An entropy bound for a polygonal well

A particle in the plane has H = −∇² + N² (ħ²/2m = 1), where N = max[y − 2x, −3x − 2y, −3y, 3x − 3y, 3x, y − x]. Enclose its lowest energy E₀.

Bounds are rounded outwards (lower ones down, upper ones up). Percentage gaps come from the rounded numbers as printed.

Cut the polygon N ≤ 1 into triangles from the origin. The polygon's sides are
  y − 2x = 1 from (0, 1) to (−3/7, 1/7): area 3/14, |∇N|² = 5
  −3x − 2y = 1 from (−3/7, 1/7) to (−1/9, −1/3): area 5/63, |∇N|² = 13
  −3y = 1 from (−1/9, −1/3) to (0, −1/3): area 1/54, |∇N|² = 9
  3x − 3y = 1 from (0, −1/3) to (1/3, 0): area 1/18, |∇N|² = 18
  3x = 1 from (1/3, 0) to (1/3, 4/3): area 2/9, |∇N|² = 9
  y − x = 1 from (1/3, 4/3) to (0, 1): area 1/6, |∇N|² = 2
So its area is A = 3/14 + 5/63 + 1/54 + 1/18 + 2/9 + 1/6 = 143/189, and |∇N|² has the mean μ = (15/14 + 65/63 + 1/6 + 1 + 2 + 1/3)/(143/189) = 1059/143.

The logarithmic Sobolev inequality and Gibbs's principle give βE₀ ≥ 2 + ln(πβ/Z) for every β > 0, where Z = ∫exp(−βN²) = A/β. The best β makes the right side 2. The logarithmic Sobolev bound is E₀ ≥ 2√(π/A) = 2√(189π/143) = 6√3003·√π/143 > 4.07.

The state exp(−aN²/2) has the energy μa + 1/a. The best width of the trial state gives E₀ ≤ 2√μ = 2√(1059/143) = 2√151437/143 < 5.45.

So 4.07 ≤ E₀ ≤ 5.45, a gap of 25% of the upper bound. A grid gives about 4.54 (uncertified).